What an optimal P, Q and G certificate looks like

Example 1: FeH₃ (sextet), in 6-31G*

FeH₃, trigonal planar at the metal. Its nuclei are fixed at these points, in Å:
Fe 0 0 0
H2 0 0 1.6
H3 1.386 0 −0.8
H4 −1.386 0 −0.8
We keep 11 electrons in 31 localized ROHF/6-31G* orbitals of the sextet, and freeze 18 core electrons. Filled in Hartree–Fock: 1 = σ(Fe–H2), 2 = σ(Fe–H3), 3 = σ(Fe–H4). Half filled: 4 = dxy(Fe), 5 = dyz(Fe), 6 = d(Fe), 7 = dxz(Fe), 8 = d′(Fe). Empty: 9 = s(Fe) − s(H2) − s(H3) − s(H4). Outer (empty, and beyond the valence shells): 10–28 = s, px, py, pz, px′, py′, pz′, dxy, dyz, dz², dxz, dx²−y², f−3, f−2, f−1, f+0, f+1, f+2, f+3 on Fe; 29 = s on H2; 30 = s on H3; 31 = s on H4.

H is the Hamiltonian in these orbitals, defined by its integrals rounded to doubles, and E₀ is its lowest sextet energy, in this finite basis and not the continuum. Energies are in millihartree, measured from the Hartree–Fock energy, rounded to −1263.89463 hartree. Hartree–Fock means the solution that our iterations reach, which need not be the lowest. Bounds are proved, rounding errors included, and other numbers are only computed. The bounds are rounded outwards, and the windows between them come from the printed numbers. A solve can stop short of its optimum, usually by under 0.1 millihartree, so two solves of the same program can differ slightly.

A lower bound L comes from a semidefinite program that writes H − L as a sum of squares, plus terms that vanish at this electron number and spin. The P, Q and G conditions supply the squares O†O in which O is a sum of terms a_p a_q (P), of terms a†_p a†_q (Q), or of terms a†_p a_q and a constant (G). We take the state with S_z = S.

An upper bound comes from a trial state, for which we try two or more choices of orbitals and starting point, suggested by a rough solve of a larger program that also has squares of cubic operators, and keep the most promising. Apart from the bound, we compute the state's second-order perturbation correction, from a random sample of its terms if there are too many to sum.

A selected-CI trial state of about 1 million determinants in natural orbitals gives E₀ ≤ −164.6, and second-order perturbation theory would lower its energy by 1.7. P, Q and G give E₀ ≥ −204.4, so the window between the bounds is 39.8 wide.

Each condition splits into blocks by the spin of O. Orbitals are numbered as above, with their spins. Every term of G has its Hartree–Fock mean subtracted. A block's weight is the sum of its squared coefficients, its rank counts its orthogonal squares that weigh over 1 millihartree, and its slack is the mean of its squares in the trial state. The slacks add up to the window, apart from rounding.
block | rank | weight | slack
same-spin P | 612 | 69000 | 4.94
opposite-spin P | 641 | 66000 | 6.72
same-spin Q | 4 | 67 | 0.08
opposite-spin Q | 7 | 660 | 1.55
spin-conserving G | 216 | 47000 | 22.06
spin-flip G | 207 | 18000 | 4.38

Let Z be a block's Gram matrix, so that its squares sum to Σ Z_AB A†B over its terms A and B. A term's weight is Z_AA. Completing the square on A splits off Z_AA O†O, with O = Σ_B (Z_AB/Z_AA) B. The bound is tight only if O nearly annihilates the ground state. If Hartree–Fock dominates that state, O is built mostly of terms that annihilate Hartree–Fock, and uses the other terms X to cancel what correlation leaves. If X is nearly orthogonal to the rest of those, its best coefficient is about −Σ_B c_B ⟨X†B⟩/⟨X†X⟩, where the c_B are the coefficients of the terms that annihilate Hartree–Fock. Below, means are in the trial state, in thousandths.

Same-spin P. Here are some of its heaviest terms.
term | orbitals | weight
a24↓ a1↓ | outer f−1(Fe) and σ(Fe–H2) | 600
a22↑ a4↑ | outer f−3(Fe) and dxy(Fe) | 590
a28↑ a4↑ | outer f+3(Fe) and dxy(Fe) | 580
a24↑ a5↑ | outer f−1(Fe) and dyz(Fe) | 570
a25↓ a1↓ | outer f+0(Fe) and σ(Fe–H2) | 490
a30↑ a2↑ | outer s(H3) and σ(Fe–H3) | 460
a28↑ a6↑ | outer f+3(Fe) and d(Fe) | 440
a25↑ a5↑ | outer f+0(Fe) and dyz(Fe) | 430

Complete the square on a24↓ a1↓. Its largest terms are these.
term B | orbitals | coefficient | ⟨B†B⟩
a24↓ a1↓ | outer f−1(Fe) and σ(Fe–H2) | 1.00 | 0.0081
a18↓ a1↓ | outer dyz(Fe) and σ(Fe–H2) | 0.38 | 0.059
a24↓ a8↓ | outer f−1(Fe) and d′(Fe) | 0.20 | 0.0018
a15↓ a1↓ | outer py′(Fe) and σ(Fe–H2) | −0.12 | 0.051
a25↓ a5↓ | outer f+0(Fe) and dyz(Fe) | 0.11 | under 0.001
a24↓ a6↓ | outer f−1(Fe) and d(Fe) | 0.09 | under 0.001
With only the terms that annihilate Hartree–Fock, ⟨O†O⟩ would be 0.01. With all its terms it is 0.01.

Complete the square on a25↑ a5↑. Its largest terms are these.
term B | orbitals | coefficient | ⟨B†B⟩
a25↑ a5↑ | outer f+0(Fe) and dyz(Fe) | 1.00 | 0.83
a24↑ a6↑ | outer f−1(Fe) and d(Fe) | 0.76 | 0.70
a24↑ a8↑ | outer f−1(Fe) and d′(Fe) | 0.68 | 0.75
a27↑ a5↑ | outer f+2(Fe) and dyz(Fe) | 0.41 | 0.68
a24↑ a1↑ | outer f−1(Fe) and σ(Fe–H2) | 0.37 | 0.86
a23↑ a7↑ | outer f−2(Fe) and dxz(Fe) | −0.30 | 0.66
a26↑ a4↑ | outer f+1(Fe) and dxy(Fe) | −0.23 | 1.0
a23↑ a3↑ | outer f−2(Fe) and σ(Fe–H4) | −0.11 | 0.91
With only the terms that annihilate Hartree–Fock, ⟨O†O⟩ would be 0.10. With all its terms it is 0.08.

Opposite-spin P. Here are some of its heaviest terms.
term | orbitals | weight
a30↑ a30↓ | outer s(H3) | 590
a22↑ a22↓ | outer f−3(Fe) | 350
a28↑ a28↓ | outer f+3(Fe) | 340
a30↑ a2↓ | outer s(H3) and σ(Fe–H3) | 330
a24↑ a24↓ | outer f−1(Fe) | 330
a2↑ a30↓ | σ(Fe–H3) and outer s(H3) | 320
a1↑ a29↓ | σ(Fe–H2) and outer s(H2) | 320
a25↑ a25↓ | outer f+0(Fe) | 300

Complete the square on a30↑ a30↓. The largest term of O that doesn't annihilate Hartree–Fock is X = a2↑ a2↓, for σ(Fe–H3), with ⟨X†X⟩ = 932. The largest that do are these.
term B | orbitals | coefficient | ⟨B†B⟩ | ⟨X†B⟩
a30↑ a30↓ | outer s(H3) | 1.00 | 0.90 | −27
a9↑ a30↓ | s(Fe) − s(H2) − s(H3) − s(H4) and outer s(H3) | 0.39 | 0.65 | −21
a30↑ a9↓ | outer s(H3) and s(Fe) − s(H2) − s(H3) − s(H4) | 0.32 | 0.56 | −19
a30↑ a2↓ | outer s(H3) and σ(Fe–H3) | −0.30 | 0.80 | −2
a2↑ a30↓ | σ(Fe–H3) and outer s(H3) | −0.23 | 0.60 | −11
a9↑ a9↓ | s(Fe) − s(H2) − s(H3) − s(H4) | 0.15 | 4.9 | −36
a11↑ a30↓ | outer px(Fe) and outer s(H3) | 0.13 | 0.16 | −10
These suggest −(−1.00·27 − 0.39·21 − 0.32·19 + 0.30·2 + 0.23·11 − 0.15·36 − 0.13·10)/932 = 0.048 for the coefficient of X, and the certificate has 0.075.
With only the terms that annihilate Hartree–Fock, ⟨O†O⟩ would be 4.8. With all its terms it is 0.12.

Complete the square on a24↑ a24↓. The largest term of O that doesn't annihilate Hartree–Fock is X = a1↑ a1↓, for σ(Fe–H2), with ⟨X†X⟩ = 932. The largest that do are these.
term B | orbitals | coefficient | ⟨B†B⟩ | ⟨X†B⟩
a24↑ a24↓ | outer f−1(Fe) | 1.00 | 0.031 | −3
a18↑ a18↓ | outer dyz(Fe) | 0.23 | 0.025 | −4
a25↑ a25↓ | outer f+0(Fe) | 0.22 | 0.075 | −4
a19↑ a19↓ | outer dz²(Fe) | 0.17 | 0.22 | −7
a26↑ a26↓ | outer f+1(Fe) | 0.16 | 0.10 | −3
a27↑ a27↓ | outer f+2(Fe) | 0.15 | 0.044 | −1
a23↑ a23↓ | outer f−2(Fe) | 0.13 | 0.033 | −1
a22↑ a22↓ | outer f−3(Fe) | 0.10 | 0.027 | 0
These suggest −(−1.00·3 − 0.23·4 − 0.22·4 − 0.17·7 − 0.16·3 − 0.15·1 − 0.13·1)/932 = 0.007 for the coefficient of X, and the certificate has 0.019.
With only the terms that annihilate Hartree–Fock, ⟨O†O⟩ would be 0.23. With all its terms it is 0.17.

Same-spin Q. Here are some of its heaviest terms.
term | orbitals | weight
a†8↑ a†7↑ | d′(Fe) and dxz(Fe) | 17

Complete the square on a†8↑ a†7↑. The largest term of O that doesn't annihilate Hartree–Fock is X = a†20↑ a†19↑, for outer dxz(Fe) and outer dz²(Fe), with ⟨X†X⟩ = 986. The largest that do are these.
term B | orbitals | coefficient | ⟨B†B⟩ | ⟨X†B⟩
a†8↑ a†7↑ | d′(Fe) and dxz(Fe) | 1.00 | 0.88 | 17
a†5↑ a†4↑ | dyz(Fe) and dxy(Fe) | 0.47 | 0.69 | 2
a†7↑ a†1↑ | dxz(Fe) and σ(Fe–H2) | −0.36 | 0.61 | −8
a†8↑ a†3↑ | d′(Fe) and σ(Fe–H4) | 0.31 | 0.54 | 6
a†8↑ a†2↑ | d′(Fe) and σ(Fe–H3) | −0.31 | 0.54 | −6
These suggest −(1.00·17 + 0.47·2 + 0.36·8 + 0.31·6 + 0.31·6)/986 = −0.025 for the coefficient of X, and the certificate has −0.037.
With only the terms that annihilate Hartree–Fock, ⟨O†O⟩ would be 2.7. With all its terms it is 1.3.

Opposite-spin Q. Here are some of its heaviest terms.
term | orbitals | weight
a†2↑ a†2↓ | σ(Fe–H3) | 170
a†6↑ a†6↓ | d(Fe) | 23
a†7↑ a†7↓ | dxz(Fe) | 16
a†5↑ a†5↓ | dyz(Fe) | 10

Complete the square on a†2↑ a†2↓. The largest term of O that doesn't annihilate Hartree–Fock is X = a†9↑ a†9↓, for s(Fe) − s(H2) − s(H3) − s(H4), with ⟨X†X⟩ = 971. The largest that do are these.
term B | orbitals | coefficient | ⟨B†B⟩ | ⟨X†B⟩
a†2↑ a†2↓ | σ(Fe–H3) | 1.00 | 12.1 | −36
a†7↑ a†2↓ | dxz(Fe) and σ(Fe–H3) | 0.13 | 3.6 | −11
a†9↑ a†2↓ | s(Fe) − s(H2) − s(H3) − s(H4) and σ(Fe–H3) | −0.12 | 55.8 | 8
a†2↑ a†9↓ | σ(Fe–H3) and s(Fe) − s(H2) − s(H3) − s(H4) | −0.08 | 13.8 | −11
a†7↑ a†7↓ | dxz(Fe) | 0.08 | 11.6 | 3
a†8↑ a†2↓ | d′(Fe) and σ(Fe–H3) | 0.08 | 4.0 | −6
a†2↑ a†30↓ | σ(Fe–H3) and outer s(H3) | −0.06 | 15.1 | 0
These suggest −(−1.00·36 − 0.13·11 − 0.12·8 + 0.08·11 + 0.08·3 − 0.08·6)/971 = 0.039 for the coefficient of X, and the certificate has 0.049.
With only the terms that annihilate Hartree–Fock, ⟨O†O⟩ would be 9.7. With all its terms it is 2.1.

Spin-conserving G. Here are some of its heaviest terms.
term | orbitals | weight
a†4↑ a22↑ | outer f−3(Fe) → dxy(Fe) | 640
a†4↑ a28↑ | outer f+3(Fe) → dxy(Fe) | 630
a†5↑ a24↑ | outer f−1(Fe) → dyz(Fe) | 620
a†1↓ a24↓ | outer f−1(Fe) → σ(Fe–H2) | 530
a†4↑ a17↑ | outer dxy(Fe) → dxy(Fe) | 520
a†7↑ a20↑ | outer dxz(Fe) → dxz(Fe) | 510
a†6↑ a28↑ | outer f+3(Fe) → d(Fe) | 480
a†6↑ a22↑ | outer f−3(Fe) → d(Fe) | 470

Complete the square on a†4↑ a22↑. The largest term of O that doesn't annihilate Hartree–Fock is X = a†22↑ a4↑, for dxy(Fe) → outer f−3(Fe), with ⟨X†X⟩ = 992. The largest that do are these.
term B | orbitals | coefficient | ⟨B†B⟩ | ⟨X†B⟩
a†4↑ a22↑ | outer f−3(Fe) → dxy(Fe) | 1.00 | 0.64 | 0
a†6↑ a28↑ | outer f+3(Fe) → d(Fe) | 0.83 | 0.47 | −13
a†5↑ a23↑ | outer f−2(Fe) → dyz(Fe) | 0.49 | 0.43 | −6
a†8↑ a28↑ | outer f+3(Fe) → d′(Fe) | −0.47 | 0.20 | 7
a†7↑ a27↑ | outer f+2(Fe) → dxz(Fe) | 0.45 | 0.39 | −5
a†8↑ a26↑ | outer f+1(Fe) → d′(Fe) | 0.26 | 0.47 | −4
a†2↑ a28↑ | outer f+3(Fe) → σ(Fe–H3) | 0.19 | 0.12 | −3
a†3↑ a28↑ | outer f+3(Fe) → σ(Fe–H4) | 0.19 | 0.12 | −3
These suggest −(−0.83·13 − 0.49·6 − 0.47·7 − 0.45·5 − 0.26·4 − 0.19·3 − 0.19·3)/992 = 0.022 for the coefficient of X, and the certificate has 0.033.
With only the terms that annihilate Hartree–Fock, ⟨O†O⟩ would be 6.2. With all its terms it is 0.53.

Complete the square on a†1↓ a24↓. The largest term of O that doesn't annihilate Hartree–Fock is X = a†27↑ a5↑, for dyz(Fe) → outer f+2(Fe), with ⟨X†X⟩ = 992. The largest that do are these.
term B | orbitals | coefficient | ⟨B†B⟩ | ⟨X†B⟩
a†1↓ a24↓ | outer f−1(Fe) → σ(Fe–H2) | 1.00 | 0.16 | 4
a†1↓ a18↓ | outer dyz(Fe) → σ(Fe–H2) | 0.42 | 0.11 | 2
a†8↓ a24↓ | outer f−1(Fe) → d′(Fe) | 0.23 | 0.17 | 1
a†2↓ a23↓ | outer f−2(Fe) → σ(Fe–H3) | −0.20 | 0.11 | −2
a†3↓ a23↓ | outer f−2(Fe) → σ(Fe–H4) | 0.20 | 0.11 | 2
These suggest −(1.00·4 + 0.42·2 + 0.23·1 + 0.20·2 + 0.20·2)/992 = −0.006 for the coefficient of X, and the certificate has −0.017.
With only the terms that annihilate Hartree–Fock, ⟨O†O⟩ would be 2.3. With all its terms it is 0.25.

Spin-flip G. Here are some of its heaviest terms.
term | orbitals | weight
a†4↑ a22↓ | outer f−3(Fe) → dxy(Fe) | 210
a†5↑ a24↓ | outer f−1(Fe) → dyz(Fe) | 210
a†2↑ a30↓ | outer s(H3) → σ(Fe–H3) | 200
a†8↑ a25↓ | outer f+0(Fe) → d′(Fe) | 200
a†7↑ a27↓ | outer f+2(Fe) → dxz(Fe) | 190
a†7↑ a26↓ | outer f+1(Fe) → dxz(Fe) | 180
a†8↑ a28↓ | outer f+3(Fe) → d′(Fe) | 160
a†8↑ a26↓ | outer f+1(Fe) → d′(Fe) | 160

Complete the square on a†4↑ a22↓. Its largest terms are these.
term B | orbitals | coefficient | ⟨B†B⟩
a†4↑ a22↓ | outer f−3(Fe) → dxy(Fe) | 1.00 | 0.029
a†6↑ a28↓ | outer f+3(Fe) → d(Fe) | 0.57 | 0.012
a†8↑ a28↓ | outer f+3(Fe) → d′(Fe) | −0.45 | 0.029
a†7↑ a27↓ | outer f+2(Fe) → dxz(Fe) | 0.31 | 0.049
a†5↑ a23↓ | outer f−2(Fe) → dyz(Fe) | 0.28 | 0.030
With only the terms that annihilate Hartree–Fock, ⟨O†O⟩ would be 0.08. With all its terms it is 0.08.

Complete the square on a†7↑ a26↓. The largest term of O that doesn't annihilate Hartree–Fock is X = a†16↑ a1↓, for σ(Fe–H2) → outer pz′(Fe), with ⟨X†X⟩ = 933. The largest that do are these.
term B | orbitals | coefficient | ⟨B†B⟩ | ⟨X†B⟩
a†7↑ a26↓ | outer f+1(Fe) → dxz(Fe) | 1.00 | 0.10 | −2
a†8↑ a25↓ | outer f+0(Fe) → d′(Fe) | 0.67 | 0.064 | −1
a†4↑ a23↓ | outer f−2(Fe) → dxy(Fe) | 0.40 | 0.031 | 0
a†1↑ a25↓ | outer f+0(Fe) → σ(Fe–H2) | 0.38 | 0.085 | −4
a†5↑ a24↓ | outer f−1(Fe) → dyz(Fe) | 0.34 | 0.033 | −2
a†8↑ a27↓ | outer f+2(Fe) → d′(Fe) | −0.31 | 0.038 | 0
These suggest −(−1.00·2 − 0.67·1 − 0.38·4 − 0.34·2)/933 = 0.005 for the coefficient of X, and the certificate has 0.008.
With only the terms that annihilate Hartree–Fock, ⟨O†O⟩ would be 0.20. With all its terms it is 0.18.

Example 2: the radical cation of hydrogen sulfide with its S–H2 and S–H3 bonds stretched to 2.85 Å, in aug-cc-pVDZ

The definitions and methods carry over from above, with every symbol now referring to this example.

H₂S⁺, the radical cation of hydrogen sulfide (SMILES S), with its S–H2 and S–H3 bonds stretched from 1.36 to 2.85 Å. Its nuclei are fixed at these points, in Å:
S 0 0 0.217
H2 0 −2.074 −1.737
H3 0 2.074 −1.737
We keep 7 electrons in 40 localized ROHF/aug-cc-pVDZ orbitals of the doublet, and freeze 10 core electrons. Filled in Hartree–Fock: 1 = s(S), 2 = σ(S–H2), 3 = σ(S–H3). Half filled: 4 = px(S). Empty: 5 = σ*(S–H2), 6 = σ*(S–H3). Outer (empty, and beyond the valence shells): 7–24 = s, s′, px, py, pz, px′, py′, pz′, dxy, dyz, dz², dxz, dx²−y², dxy′, dyz′, dz²′, dxz′, dx²−y²′ on S; 25–32 = s, s′, px, py, pz, px′, py′, pz′ on H2; 33–40 = s, s′, px, py, pz, px′, py′, pz′ on H3.

H is the Hamiltonian in these orbitals, defined by its integrals rounded to doubles, and E₀ is its lowest doublet energy, in this finite basis and not the continuum. Energies are in millihartree, measured from the Hartree–Fock energy, rounded to −397.98172 hartree.

A selected-CI trial state of about 1 million determinants in natural orbitals gives E₀ ≤ −288.1, and second-order perturbation theory would lower its energy by 0.02. P, Q and G give E₀ ≥ −327.5, so the window between the bounds is 39.4 wide.

block | rank | weight | slack
same-spin P | 1029 | 78000 | 3.37
opposite-spin P | 1055 | 99000 | 9.05
same-spin Q | 0 | under 1 | 0.00
opposite-spin Q | 4 | 110 | 0.79
spin-conserving G | 647 | 45000 | 19.77
spin-flip G | 714 | 23000 | 6.31

Same-spin P. Here are some of its heaviest terms.
term | orbitals | weight
a27↑ a5↑ | outer px(H2) and σ*(S–H2) | 430
a35↑ a6↑ | outer px(H3) and σ*(S–H3) | 420
a29↑ a5↑ | outer pz(H2) and σ*(S–H2) | 420
a37↑ a6↑ | outer pz(H3) and σ*(S–H3) | 420
a28↑ a5↑ | outer py(H2) and σ*(S–H2) | 410
a36↑ a6↑ | outer py(H3) and σ*(S–H3) | 410
a29↓ a5↓ | outer pz(H2) and σ*(S–H2) | 400
a28↓ a5↓ | outer py(H2) and σ*(S–H2) | 390

Complete the square on a27↑ a5↑. Its largest terms are these.
term B | orbitals | coefficient | ⟨B†B⟩
a27↑ a5↑ | outer px(H2) and σ*(S–H2) | 1.00 | 0.017
a27↑ a2↑ | outer px(H2) and σ(S–H2) | −0.49 | 0.034
a27↑ a25↑ | outer px(H2) and outer s(H2) | 0.21 | under 0.001
a30↑ a5↑ | outer px′(H2) and σ*(S–H2) | −0.18 | 0.019
a27↑ a26↑ | outer px(H2) and outer s′(H2) | −0.14 | under 0.001
a30↑ a25↑ | outer px′(H2) and outer s(H2) | −0.06 | under 0.001
a30↑ a26↑ | outer px′(H2) and outer s′(H2) | 0.06 | under 0.001
a27↑ a11↑ | outer px(H2) and outer pz(S) | −0.04 | under 0.001
With only the terms that annihilate Hartree–Fock, ⟨O†O⟩ would be 0.00. With all its terms it is 0.00.

Complete the square on a29↑ a5↑. Its largest terms are these.
term B | orbitals | coefficient | ⟨B†B⟩
a29↑ a5↑ | outer pz(H2) and σ*(S–H2) | 1.00 | 0.073
a29↑ a2↑ | outer pz(H2) and σ(S–H2) | −0.44 | 0.19
a32↑ a5↑ | outer pz′(H2) and σ*(S–H2) | −0.20 | 0.070
a29↑ a25↑ | outer pz(H2) and outer s(H2) | 0.20 | 0.0010
a29↑ a26↑ | outer pz(H2) and outer s′(H2) | −0.13 | under 0.001
a25↑ a5↑ | outer s(H2) and σ*(S–H2) | −0.11 | 0.25
a32↑ a25↑ | outer pz′(H2) and outer s(H2) | −0.07 | under 0.001
a31↑ a5↑ | outer py′(H2) and σ*(S–H2) | −0.07 | 0.096
With only the terms that annihilate Hartree–Fock, ⟨O†O⟩ would be 0.01. With all its terms it is 0.00.

Opposite-spin P. Here are some of its heaviest terms.
term | orbitals | weight
a35↑ a35↓ | outer px(H3) | 460
a37↑ a37↓ | outer pz(H3) | 430
a29↑ a29↓ | outer pz(H2) | 430
a28↑ a28↓ | outer py(H2) | 430
a36↑ a36↓ | outer py(H3) | 430
a6↑ a35↓ | σ*(S–H3) and outer px(H3) | 360
a35↑ a37↓ | outer px(H3) and outer pz(H3) | 360
a5↑ a27↓ | σ*(S–H2) and outer px(H2) | 360

Complete the square on a35↑ a35↓. The largest term of O that doesn't annihilate Hartree–Fock is X = a3↑ a3↓, for σ(S–H3), with ⟨X†X⟩ = 561. The largest that do are these.
term B | orbitals | coefficient | ⟨B†B⟩ | ⟨X†B⟩
a35↑ a35↓ | outer px(H3) | 1.00 | 0.011 | −2
a35↑ a38↓ | outer px(H3) and outer px′(H3) | −0.23 | 0.0016 | −1
a6↑ a6↓ | σ*(S–H3) | 0.21 | 161.7 | −296
a38↑ a35↓ | outer px′(H3) and outer px(H3) | −0.19 | 0.0023 | −1
a38↑ a38↓ | outer px′(H3) | 0.15 | 0.0016 | −1
a36↑ a36↓ | outer py(H3) | 0.12 | 0.025 | −4
a37↑ a37↓ | outer pz(H3) | 0.12 | 0.023 | −3
a6↑ a33↓ | σ*(S–H3) and outer s(H3) | 0.11 | 0.38 | 13
These suggest −(−1.00·2 + 0.23·1 − 0.21·296 + 0.19·1 − 0.15·1 − 0.12·4 − 0.12·3 + 0.11·13)/561 = 0.113 for the coefficient of X, and the certificate has 0.058.
With only the terms that annihilate Hartree–Fock, ⟨O†O⟩ would be 1.7. With all its terms it is 0.01.

Complete the square on a37↑ a37↓. The largest term of O that doesn't annihilate Hartree–Fock is X = a3↑ a3↓, for σ(S–H3), with ⟨X†X⟩ = 561. The largest that do are these.
term B | orbitals | coefficient | ⟨B†B⟩ | ⟨X†B⟩
a37↑ a37↓ | outer pz(H3) | 1.00 | 0.023 | −3
a37↑ a40↓ | outer pz(H3) and outer pz′(H3) | −0.22 | 0.0039 | −1
a6↑ a6↓ | σ*(S–H3) | 0.21 | 161.7 | −296
a40↑ a37↓ | outer pz′(H3) and outer pz(H3) | −0.18 | 0.0058 | −2
a40↑ a40↓ | outer pz′(H3) | 0.17 | 0.0032 | −1
a35↑ a35↓ | outer px(H3) | 0.12 | 0.011 | −2
These suggest −(−1.00·3 + 0.22·1 − 0.21·296 + 0.18·2 − 0.17·1 − 0.12·2)/561 = 0.116 for the coefficient of X, and the certificate has 0.063.
With only the terms that annihilate Hartree–Fock, ⟨O†O⟩ would be 2.0. With all its terms it is 0.01.

Opposite-spin Q. Here are some of its heaviest terms.
term | orbitals | weight
a†1↑ a†1↓ | s(S) | 40
a†4↑ a†4↓ | px(S) | 20

Complete the square on a†1↑ a†1↓. The largest term of O that doesn't annihilate Hartree–Fock is X = a†6↑ a†6↓, for σ*(S–H3), with ⟨X†X⟩ = 572. The largest that do are these.
term B | orbitals | coefficient | ⟨B†B⟩ | ⟨X†B⟩
a†1↑ a†1↓ | s(S) | 1.00 | 5.1 | −6
a†4↑ a†4↓ | px(S) | 0.71 | 17.3 | −1
a†3↑ a†3↓ | σ(S–H3) | 0.47 | 178.6 | −296
a†2↑ a†2↓ | σ(S–H2) | 0.47 | 178.6 | −2
a†2↑ a†5↓ | σ(S–H2) and σ*(S–H2) | 0.31 | 28.6 | 0
a†3↑ a†6↓ | σ(S–H3) and σ*(S–H3) | 0.31 | 28.6 | −3
These suggest −(−1.00·6 − 0.71·1 − 0.47·296 − 0.47·2 − 0.31·3)/572 = 0.258 for the coefficient of X, and the certificate has 0.169.
With only the terms that annihilate Hartree–Fock, ⟨O†O⟩ would be 53.8. With all its terms it is 16.2.

Spin-conserving G. Here are some of its heaviest terms.
term | orbitals | weight
a†1↓ a8↓ | outer s′(S) → s(S) | 260
a†1↓ a21↓ | outer dyz′(S) → s(S) | 230
a†1↓ a7↓ | outer s(S) → s(S) | 220
a†5↑ a29↑ | outer pz(H2) → σ*(S–H2) | 210
a†6↑ a37↑ | outer pz(H3) → σ*(S–H3) | 210
a†5↑ a27↑ | outer px(H2) → σ*(S–H2) | 210
a†1↓ a24↓ | outer dx²−y²′(S) → s(S) | 210
a†6↑ a35↑ | outer px(H3) → σ*(S–H3) | 210

Complete the square on a†1↓ a8↓. The largest term of O that doesn't annihilate Hartree–Fock is X = a†9↑ a4↑, for px(S) → outer px(S), with ⟨X†X⟩ = 816. The largest that do are these.
term B | orbitals | coefficient | ⟨B†B⟩ | ⟨X†B⟩
a†1↓ a8↓ | outer s′(S) → s(S) | 1.00 | 0.23 | 5
a†1↑ a8↑ | outer s′(S) → s(S) | 0.61 | 0.18 | 3
a†1↓ a7↓ | outer s(S) → s(S) | −0.49 | 1.9 | −13
a†1↑ a7↑ | outer s(S) → s(S) | −0.39 | 1.8 | −7
a†4↑ a12↑ | outer px′(S) → px(S) | 0.31 | 0.49 | 0
a†4↓ a12↓ | outer px′(S) → px(S) | 0.31 | 0.22 | 0
These suggest −(1.00·5 + 0.61·3 + 0.49·13 + 0.39·7)/816 = −0.020 for the coefficient of X, and the certificate has −0.044.
With only the terms that annihilate Hartree–Fock, ⟨O†O⟩ would be 12.5. With all its terms it is 0.52.

Complete the square on a†1↓ a24↓. The largest term of O that doesn't annihilate Hartree–Fock is X = a†19↑ a1↑, for s(S) → outer dx²−y²(S), with ⟨X†X⟩ = 975. The largest that do are these.
term B | orbitals | coefficient | ⟨B†B⟩ | ⟨X†B⟩
a†1↓ a24↓ | outer dx²−y²′(S) → s(S) | 1.00 | 0.070 | 4
a†1↓ a19↓ | outer dx²−y²(S) → s(S) | −0.44 | 1.7 | −21
a†1↑ a24↑ | outer dx²−y²′(S) → s(S) | 0.22 | 0.050 | 0
a†1↓ a8↓ | outer s′(S) → s(S) | −0.08 | 0.23 | 0
a†7↓ a24↓ | outer dx²−y²′(S) → outer s(S) | −0.08 | 0.16 | 0
a†4↑ a12↑ | outer px′(S) → px(S) | −0.08 | 0.49 | 2
a†1↑ a37↑ | outer pz(H3) → s(S) | 0.08 | 0.064 | 0
a†1↑ a29↑ | outer pz(H2) → s(S) | 0.08 | 0.064 | 0
These suggest −(1.00·4 + 0.44·21 − 0.08·2)/975 = −0.013 for the coefficient of X, and the certificate has −0.024.
With only the terms that annihilate Hartree–Fock, ⟨O†O⟩ would be 0.60. With all its terms it is 0.39.

Spin-flip G. Here are some of its heaviest terms.
term | orbitals | weight
a†3↑ a38↓ | outer px′(H3) → σ(S–H3) | 180
a†2↑ a30↓ | outer px′(H2) → σ(S–H2) | 180
a†1↓ a18↑ | outer dxz(S) → s(S) | 150
a†1↓ a15↑ | outer dxy(S) → s(S) | 150
a†1↓ a19↑ | outer dx²−y²(S) → s(S) | 150
a†1↓ a17↑ | outer dz²(S) → s(S) | 140
a†3↑ a40↓ | outer pz′(H3) → σ(S–H3) | 130
a†2↑ a32↓ | outer pz′(H2) → σ(S–H2) | 130

Complete the square on a†3↑ a38↓. Its largest terms are these.
term B | orbitals | coefficient | ⟨B†B⟩
a†3↑ a38↓ | outer px′(H3) → σ(S–H3) | 1.00 | 0.020
a†3↑ a35↓ | outer px(H3) → σ(S–H3) | −0.53 | 0.050
a†6↑ a38↓ | outer px′(H3) → σ*(S–H3) | 0.21 | 0.037
a†6↑ a35↓ | outer px(H3) → σ*(S–H3) | −0.16 | 0.074
a†33↑ a38↓ | outer px′(H3) → outer s(H3) | −0.06 | 0.048
a†3↑ a9↓ | outer px(S) → σ(S–H3) | −0.06 | 0.38
a†10↑ a38↓ | outer px′(H3) → outer py(S) | −0.05 | 0.047
a†11↑ a38↓ | outer px′(H3) → outer pz(S) | 0.04 | 0.047
With only the terms that annihilate Hartree–Fock, ⟨O†O⟩ would be 0.00. With all its terms it is 0.00.

Complete the square on a†2↑ a30↓. Its largest terms are these.
term B | orbitals | coefficient | ⟨B†B⟩
a†2↑ a30↓ | outer px′(H2) → σ(S–H2) | 1.00 | 0.020
a†2↑ a27↓ | outer px(H2) → σ(S–H2) | −0.52 | 0.050
a†5↑ a30↓ | outer px′(H2) → σ*(S–H2) | 0.19 | 0.037
a†5↑ a27↓ | outer px(H2) → σ*(S–H2) | −0.14 | 0.074
a†25↑ a30↓ | outer px′(H2) → outer s(H2) | −0.06 | 0.048
a†10↑ a30↓ | outer px′(H2) → outer py(S) | 0.06 | 0.047
With only the terms that annihilate Hartree–Fock, ⟨O†O⟩ would be 0.00. With all its terms it is 0.00.